Casimir bounds for spins 1 on an octagonal bipyramid

All 10 sites have spin s = 1. H = Σ J Sᵢ·Sⱼ over 24 bonds:
J = 2 on 1–2, 1–8, 2–3, 3–4, 4–5, 5–6, 6–7, 7–8
J = 1 on 1–9, 1–10, 2–9, 2–10, 3–9, 3–10, 4–9, 4–10, 5–9, 5–10, 6–9, 6–10, 7–9, 7–10, 8–9, 8–10
Bound E₀, the lowest of its 59,049 energies, by splitting H into solvable pieces.

Bounds are rounded outwards (lower ones down, upper ones up). Gaps, the slack and its shares come from the printed numbers.

If H is a sum of pieces, E₀ is at least the sum of their lowest eigenvalues. S(A) sums the spins on the sites A, so S(A)² = Σ s(s+1) + 2Σ Sᵢ·Sⱼ. Two such spins of sizes a and b, coupled to c (written a ⊗ b → c), have S(A)·S(B) = [c(c+1) − a(a+1) − b(b+1)]/2. Images are under the 32 symmetries generated by (2 8)(3 7)(4 6), (9 10) and (1 2 3 4 5 6 7 8).

Minimizing each bond, E₀ ≥ −8×2×1×(1 + 1) − 16×1×(1 + 1) = −64. That would need S₉·S(1…8) = −8×2 = −16, below its minimum −9.

A star is a site with some of its neighbours. A linear program shares the couplings among stars:
  S₁·S(2,8,9,10) ≥ −1×(4 + 1) = −5 [8 images]
Pairs in several pieces get their full J: 2×1 = 2 on 1–2 (and pairs equivalent by symmetry). So E₀ ≥ −8×5 = −40. No weights do better: ⟨Sᵢ·Sⱼ⟩ = −1.5 on 1–2, 1–8, 2–3, 3–4, 4–5, 5–6, 6–7, 7–8; −1 on 1–9, 1–10, 2–9, 2–10, 3–9, 3–10, 4–9, 4–10, 5–9, 5–10, 6–9, 6–10, 7–9, 7–10, 8–9, 8–10 obeys all such inequalities at this energy. But it makes S(1,2,9)² = 6 + 2×(−1.5 − 2×1) = −1, below its minimum 0.

Adding triangles:
  0.5 S₁·S(2,8) ≥ −0.5×1×(2 + 1) = −1.5 [8 images]
  0.25 S(1,2,9)² ≥ 0 [16 images]
Pairs in several pieces get their full J: 4×0.5 = 2 on 1–2; 2×0.5 = 1 on 1–9 (and pairs equivalent by symmetry). Subtract the squares' s(s+1) terms, 12×2 = 24. So E₀ ≥ −8×1.5 − 24 = −36. Bicliques such as S(9,10)·S(1…8) gain nothing.

S(A)², S(B)² and S(A)·S(B) commute, so mixed pieces are solvable too, bonded or not:
  −0.14 S₁·S(3…7,9) + 0.035 S(3…7,9)² is least at 1 ⊗ 2 → 3: −0.14×2 + 0.035×6 = −0.07 [16 images]
  0.21 S(1,2,3)·S(4,8,9,10) + 0.22 S(1,2,3)² + 0.04 S(4,8,9,10)² is least at 0 ⊗ 0 → 0: 0.21×0 + 0.22×0 + 0.04×0 = 0 [8 images]
  −0.07 S(1,3)·S(5,6,7) − 0.005 S(1,3)² + 0.035 S(5,6,7)² is least at 2 ⊗ 2 → 4: −0.07×4 − 0.005×6 + 0.035×6 = −0.1 [8 images]
  −0.64 S(1,5)·S(3,7) + 0.2 S(1,5)² + 0.2 S(3,7)² is least at 2 ⊗ 2 → 4: −0.64×4 + 0.2×6 + 0.2×6 = −0.16 [2 images]
  −0.64 S₉·S₁₀ ≥ −0.64×1×1 = −0.64
Pairs in several pieces get their full J: 2×0.44 + 2×0.21 + 10×0.07 = 2 on 1–2; 0.44 + 2×0.21 + 7×0.07 − 0.01 − 2×0.07 − 4×0.14 − 0.64 = 0 on 1–3; 2×0.21 + 4×0.07 − 2×0.07 − 4×0.14 = 0 on 1–4; 0.4 + 2×0.08 + 4×0.07 − 4×0.07 − 4×0.14 = 0 on 1–5; 3×0.21 + 2×0.08 + 5×0.07 − 0.14 = 1 on 1–9; 8×0.08 − 0.64 = 0 on 9–10 (and pairs equivalent by symmetry). Subtract the squares' s(s+1) terms, 12.28×2 = 24.56. So E₀ ≥ −16×0.07 − 8×0.1 − 2×0.16 − 0.64 − 24.56 = −27.44.

Any state's mean energy bounds E₀ from above. A collinear state with 2, 4, 6, 8 down frustrates 1–9, 1–10, 3–9, 3–10, 5–9, 5–10, 7–9, 7–10 and gives −8×2 − 8×1 + 8×1 = −16. In a coupled state Sᵢ acts as gᵢS(A) (projection theorem), with g = 1 at first. Joining A to B adds the energy K times the product S(A)·S(B), where K = Σ J gᵢgⱼ over the bonds between them:
  Align S(1,3,5,7) to 4: g = 1/4.
  Align S(2,4,6,8) to 4: g = 1/4.
  Align S(9,10) to 2: g = 1/2.
  S(1,3,5,7) with S(9,10), 4 ⊗ 2 → 4: product (20 − 20 − 6)/2 = −3, K = 8×1×(1/4)×(1/2) = 1, energy −3; g scales by (20 − 3)/20 = 17/20 and 3/20.
  S(1,3,5,7,9,10) with S(2,4,6,8), 4 ⊗ 4 → 0: product (0 − 20 − 20)/2 = −20, K = 8×2×(17/80)×(1/4) + 8×1×(3/40)×(1/4) = 1, energy −20.
So E₀ ≤ −3 − 20 = −23, with S = 0.

method | certified E₀ | relative gap to −25.193
24 bonds | ≥ −64.000 | 154%
+ 582 stars | ≥ −40.000 | 59%
+ 16 triangles | ≥ −36.000 | 43%
+ 271 bicliques | ≥ −36.000 | 43%
35 pieces as above | ≥ −27.440 | 8.9%
best mixed pieces found (0.1 s) | ≥ −27.328 | 8.5%
SDP, ⟨O†O⟩ ≥ 0 for O linear in the spins (6 moments, <0.1 s) | ≥ −36.001 | 43%
SDP, O quadratic (76 moments, 0.1 s) | ≥ −25.720 | 2.1%
collinear | ≤ −16.000 | 36%
coupled | ≤ −23.000 | 8.7%
matrix-product state (51 multiplets kept, S = 0, 0.5 s) | ≤ −25.193 | 0

Uncertified ⟨Sᵢ·Sⱼ⟩, averaged over images, in the matrix-product state (coupled state in brackets): −1.200 (−1.063) on 1–2, −0.375 (−0.375) on 1–9. The last split's slack, −25.193 + 27.44 = 2.247, divides among its pieces by how far their means in that state (from unrounded correlations) exceed their minima:
piece | mean | minimum | share with images
−0.14 S₁·S(3…7,9) + 0.035 S(3…7,9)² | −0.016 | −0.07 | 38%
0.21 S(1,2,3)·S(4,8,9,10) + 0.22 S(1,2,3)² + 0.04 S(4,8,9,10)² | 0.089 | 0 | 32%
−0.07 S(1,3)·S(5,6,7) − 0.005 S(1,3)² + 0.035 S(5,6,7)² | −0.057 | −0.1 | 15%
−0.64 S(1,5)·S(3,7) + 0.2 S(1,5)² + 0.2 S(3,7)² | 0.002 | −0.16 | 14%
−0.64 S₉·S₁₀ | −0.64 | −0.64 | 0%
Rounding makes the shares total 99%.